Electron capture from Li²⁺ (n = 4) into B⁴⁺ (n = 6)

An electron in ℝ³ has H = −½Δ − 5/r_A − 3/r_B in atomic units, with A and B fixed R apart. In ξ = (r_A+r_B)/R and η = (r_B−r_A)/R, the level 7hπ of BLi⁷⁺ has axial angular momentum m = 1, one node in ξ and 4 nodes in η, and 8iπ has one more in η (the names are those of the united atom). How close do their energies E come for 18 ≤ R ≤ 30?

Bounds are rounded outwards (lower ones down, upper ones up). Percentages and the tables' bounds on the gap come from the printed numbers.

A's n = 6 parabolic state with n₁ = 1, n₂ = 3 has E ≈ −25/72 − 3/R − 54/(5R²) + 594/(25R³), and B's n = 4 state with n₂ = 1 has E ≈ −9/32 − 5/R + 200/(3R³). To order 1/R these uncertified curves meet at 2/(19/288) = 30.3, and with all their terms at 21.1. Their combinations have 3 + 1 = 4 or 5 nodes in η.

With E = −2p²/R², 2r_Ar_B(H−E) is the sum of X = −∂(ξ²−1)∂ + 1/(ξ²−1) + p²(ξ²−1) − 8Rξ on ξ > 1 and Y = −∂(1−η²)∂ + 1/(1−η²) + p²(1−η²) − 2Rη on |η| < 1. Both levels use X's second eigenvalue α, with Y's fifth or sixth β. Those never coincide, so 7hπ and 8iπ can't cross. As α + β grows with p and vanishes at a level, the level is above a trial energy exactly when α + β > 0 there. On Laguerre and Legendre series, X and Y are diagonal plus a sum of squares. Dropping the squares beyond a cut gives exact floors under α and β, and zeroing the coefficients beyond it gives ceilings.
At R = 23.5 and p = 11.68, 7hπ has α ≤ −120.8 and β ≤ 120.5, so α + β ≤ −0.3, and 8iπ has α ≥ −120.9 and β ≥ 121.1, so α + β ≥ 0.2. In Y, 136.4(1−η²) − 47.00η crests at η = −0.17 with the value 140.4, 19.9 above 7hπ's β ≈ 120.5, so the electron has to tunnel from B to A.

At 23.5, cuts at N Laguerre and L Legendre terms give:
N | L | 7hπ | 8iπ | apart by at least | time
3 | 9 | [−0.765, −0.490] | [−0.663, −0.449] | overlap | 7 ms
3 | 11 | [−0.597, −0.492] | [−0.528, −0.476] | overlap | 10 ms
4 | 13 | [−0.515, −0.494] | [−0.494, −0.490] | overlap | 10 ms
4 | 15 | [−0.4970, −0.4951] | [−0.4935, −0.4928] | 0.0016 | 9 ms
4 | 17 | [−0.49558, −0.49536] | [−0.49316, −0.49294] | 0.0022 | 10 ms
5 | 19 | [−0.49540, −0.49538] | [−0.49298, −0.49297] | 0.0024 | 10 ms

From 18 to 30 the two trade places. The last column has each one's probability (uncertified) of being on B's side of the crest in Y's potential.
R | 7hπ | 8iπ | gap ≤ | on B
18 | [−0.566, −0.565] | [−0.544, −0.543] | 0.023 | 0.70, 0.31
21 | [−0.5214, −0.5213] | [−0.5140, −0.5139] | 0.0075 | 0.73, 0.27
22.8 | [−0.5017, −0.5016] | [−0.4988, −0.4987] | 0.0030 | 0.51, 0.49
23.5 | [−0.495390, −0.495389] | [−0.492974, −0.492973] | 0.00242 | 0.24, 0.76
24 | [−0.4915, −0.4914] | [−0.4888, −0.4887] | 0.0028 | 0.10, 0.90
25 | [−0.4847, −0.4846] | [−0.4806, −0.4805] | 0.0042 | 0.02, 0.98
30 | [−0.459, −0.458] | [−0.448, −0.447] | 0.012 | <0.01, >0.99

A table says nothing between its rows, but the product RE falls as R grows, by the virial theorem. So on a stretch [x, y] the gap is at least (y × 8iπ's floor at y − x × 7hπ's ceiling at x)/y. For instance,
on [29.27, 30], (29.27×0.462 − 30×0.448)/30 ≥ 0.00275;
on [28.63, 29.27], (28.63×0.4649 − 29.27×0.4514)/29.27 ≥ 0.00333;
on [28.06, 28.63], (28.06×0.4676 − 28.63×0.4552)/28.63 ≥ 0.00309;
on [23.514, 23.571], (23.514×0.49527 − 23.571×0.49239)/23.571 ≥ 0.00168;
on [23.457, 23.514], (23.457×0.49574 − 23.514×0.49286)/23.514 ≥ 0.00167;
on [23.4, 23.457], (23.4×0.49622 − 23.457×0.49334)/23.457 ≥ 0.00167;
on [18.75, 19.48], (18.75×0.552 − 19.48×0.529)/19.48 ≥ 0.00231;
on [18, 18.75], (18×0.565 − 18.75×0.536)/18.75 ≥ 0.00640.
57 stretches prove a gap of at least 0.00150, 116 stretches (2.5 s) prove 0.00220, and 275 stretches (4.8 s) prove 0.00238. So the least gap is in [0.00238, 0.00242], which fixes it to 1.7%; its top end is 0.86% of Li²⁺'s n = 4 binding energy.